A strict-correlation bound on the ground state of six electrons hopping on 8 sites of a face-centred cubic lattice

A finite lattice model has six spin-½ electrons, at most two per site. With coordinates in units of 1/√2, the sites are A (3,0,0), B (2,1,0), C (4,1,0), D (2,0,1), E (1,1,1), F (3,1,1), G (0,2,1), H (2,1,2). The Coulomb pair energy 60/r is rounded to w = 60, 42, 35, 30, 27, 23, 20 at squared distances r² = 1, 2, 3, 4, 5, 7, 9. A pair on one site has w = 90. An attraction −w to each of G and H (−90 on the site itself) gives the rounded site energies v = A −58, B −77, C −50, D −90, E −120, F −87, G −125, H −125. With n_i counting the particles on site i, the Hamiltonian is Ĥ = T + Σ v_i n_i + W, where W is the total repulsion and T hops with amplitude −t = −5 along the bonds AB, AC, AD, AF, BD, BE, BF, CF, DE, DF, DH, EG, EH, FH. E₀ is its lowest eigenvalue.

Bounds are rounded outwards (lower ones down, upper ones up). Gaps come from the printed numbers.

The pair energies are
   A  B  C  D  E  F  G  H
A 90 60 60 60 35 60 23 35
B    90 42 60 60 60 35 42
C       90 35 27 60 20 30
D          90 60 60 30 60
E             90 42 60 60
F                90 27 60
G                   90 35
H                      90

Upper bounds. Without hopping, the best configuration (list of occupied sites) is ACGGHH, with repulsion 596 and site energy −608, so E₀ ≤ −12. A trial vector from diagonalizing 3136 states of least |S_z| gives E₀ ≤ −32.25, with ⟨n⟩ = A 0.50, B 0.29, C 0.97, D 0.24, E 0.10, F 0.12, G 1.98, H 1.78 (rounding makes them total 5.98). Gaps are relative to the 20.25 that hopping gains.

Lower bounds. For any potential u, Ĥ = (T + Σ (v_i + u_i) n_i) + (W − Σ u_i n_i). The first part describes free fermions, and is at least the sum of its lowest filled levels, which are rounded down here. The second is classical, and is at least its minimum over the 784 configurations.
1. Take u = 0. The filled levels sum to −2·131.60 − 2·125.64 − 2·115.70 = −745.88. The classical minimum is 580, at CCDGGH. So E₀ ≥ −165.88 (gap 660%).
2. Take u = −v, which leaves bare hopping. The filled levels sum to −2·19.91 − 2·7.35 − 2·1.62 = −57.76. The classical minimum is 596 − 608 = −12, at ACGGHH. So E₀ ≥ −69.76 (gap 185%).
3. Take the mean field of the trial occupations, Σ_{j≠i} w_ij ⟨n_j⟩ + 45⟨n_i⟩, rounded and shifted: u = (34, 58, 0, 75, 114, 93, 12, 39). The filled levels sum to −2·113.24 − 2·87.04 − 2·51.68 = −503.92. The classical minimum is 735 − 460 = 275, at AEEFFG. So E₀ ≥ −228.92 (gap 971%).
4. Maximize over u, which is Kohn–Sham theory with the strictly correlated functional, and round: u = (16, 36, 0, 53, 87, 56, 48, 70). The filled levels sum to −2·77.61 − 2·61.69 − 2·54.28 = −387.16. The classical minimum is 613 − 269 = 344, at ACEGGH (tied with ACEGHH, ACGGHH, BCDGGH, BCGGHH, CDFGGH and CEFGGH). So E₀ ≥ −43.16 (gap 54%).

Before u is rounded, mixtures of the free ground states and of the classical minima share one density, A 0.53, B 0.24, C 1.00, D 0.28, E 0.14, F 0.24, G 1.98, H 1.61 (uncertified; rounding makes them total 6.02). The determinant of the filled levels is itself a trial state, with energy at most −21.3. The gap of 10.91 has two sources: the trial vector lies 5.50 above step 4's sum of levels and 5.41 above its classical minimum. Eight of the vector's likeliest configurations are
configuration | repulsion W | Σu | W − Σu above its minimum | probability
ACGGHH | 596 | 252 | 0 | 0.328
BCGGHH | 616 | 272 | 0 | 0.209
CDGGHH | 635 | 289 | 2 | 0.104
CFGGHH | 654 | 292 | 18 | 0.043
ACDGGH | 586 | 235 | 7 | 0.040
ACEGGH | 613 | 269 | 0 | 0.036
BCDGGH | 599 | 255 | 0 | 0.033
CCGGHH | 610 | 236 | 30 | 0.027

Changing the hopping, with u optimized anew and each gap relative to that hopping's gain:
t | E₀ ≥, with u = 0 | E₀ ≥, best u | E₀ ≤ | gap
1 | −160.3 | −15.40 | −13.36 | 150%
3 | −162.1 | −27.37 | −20.72 | 76%
5 | −165.9 | −43.16 | −32.25 | 54%
10 | −184.4 | −90.07 | −72.12 | 30%
30 | −379.2 | −303.87 | −275.27 | 11%
100 | −1169.3 | −1096.48 | −1060.21 | 3.5%